Seven quantum particles joined as a network of 7 bonds: bounds from springs

Seven distinguishable particles of mass 1 move in the one-dimensional continuum at zero total momentum. They are bonded along 14, 15, 23, 24, 25, 26, 27, and H = Σpᵢ²/2mᵢ + Σ_bonds v(r), with ħ = 1. Bound the ground-state energy E for v = ln r and v = r.

Bounds are rounded outwards (lower ones down, upper ones up), and the constants in their formulas in the safe direction. Percentages come from the printed numbers.

If the kinetic energy is at least Σap², with each p conjugate to its bond, then E is at least the sum of the lowest levels e(a) of ap² + v. The naive split divides each particle's 1/2m equally among its bonds. Any springs kr²/2 on the bonds give a split that wastes nothing: if their ground state has ⟨r²⟩ = (1/2)D on a bond, then a = kD²/2 and p = Σₗ⟨rₗ·r⟩pₗ/⟨r²⟩ (optimized Hall–Post). In the tables D, a and e are rounded down in turn, and sums count each bond of a row. For k = 1 the normal modes' z = ω² solve (z − 1)²(z − 2)(z³ − 10z² + 26z − 14) = 0, and are 0.727, 1, 1, 2, 3.14, 6.13, so Σω = ΣD ≈ 8.515.
bonds | naive a | D | a
14, 15 | 1/4 + 1/4 = 1/2 | 1.20369 | 0.72443
23, 26, 27 | 1/10 + 1/2 = 3/5 | 1.28740 | 0.82869
24, 25 | 1/10 + 1/4 = 7/20 | 1.12288 | 0.63042

For v = ln r, scaling gives e(a) ≥ −0.529838 + (ln a)/2. The best springs obey k ∝ 1/D, solved by iteration (0.07 s) and rounded.
bond | naive e | e at k = 1 | tuned k | D | a | e
14 (×2) | −0.8765 | −0.6911 | 0.91 | 1.25229 | 0.71354 | −0.6986
23 (×3) | −0.7853 | −0.6238 | 0.79 | 1.44114 | 0.82036 | −0.6289
24 (×2) | −1.0548 | −0.7606 | 1 | 1.14091 | 0.65083 | −0.7446
Summing over bonds gives E ≥ −6.2185 (naive), −4.7748 (k = 1) and −4.7731 (tuned k). Parabolas α + 3.08 kr²/2 that touch v lie above it, so envelope theory gives Σα + (1/2)Σω ≤ −6.9893 + 3.9883 × √3.08, and E ≤ 0.0102. A Gaussian with variances sD has ⟨H⟩ ≤ 0.99707/s + 3.5 ln s − 3.5413, so E ≤ −4.4362 at s = 0.285. Write it as exp(−ρ²/4s). Any function of this hyperradius ρ sees at most −0.66472∇² + 7 ln ρ − 9.1970 in 6 dimensions, the operator that reproduces those terms, so E ≤ −4.5264.
Thus −4.7731 ≤ E ≤ −4.5264. Relative to ⟨T⟩ = 3.5, the three splits fall short by 48%, 7.1% and 7.0%, and the envelope misses by 130%. Tuning the springs closes under 1% of the gap left at k = 1.

For v = r, scaling gives e(a) ≥ 1.01879 a^(1/3). The best springs obey k ∝ 1/√D, solved by iteration (0.07 s) and rounded.
bond | naive e | e at k = 1 | tuned k | D | a | e
14 (×2) | 0.8086 | 0.914990 | 0.96 | 1.22450 | 0.71971 | 0.912999
23 (×3) | 0.8592 | 0.956934 | 0.92 | 1.33988 | 0.82582 | 0.955828
24 (×2) | 0.7179 | 0.873563 | 1 | 1.13005 | 0.63850 | 0.877280
Summing over bonds gives E ≥ 5.6306 (naive), 6.447908 (k = 1) and 6.448042 (tuned k). Parabolas α + 1.46 kr²/2 that touch v lie above it, so envelope theory gives Σα + (1/2)Σω ≤ 2.5152 + 4.1547 × √1.46, and E ≤ 7.5354. A Gaussian with variances sD has ⟨H⟩ ≤ 1.0387/s + 6.2330 √s, so E ≤ 6.4824 at s = 0.481. Functions of its hyperradius see at most −0.69247∇² + 2.6524 ρ in 6 dimensions, so E ≤ 6.4716.
Thus 6.448042 ≤ E ≤ 6.4716. Relative to the best upper bound, the three splits fall short by 13%, 0.37% and 0.36%, and the envelope misses by 16%. Tuning the springs closes under 1% of the gap left at k = 1.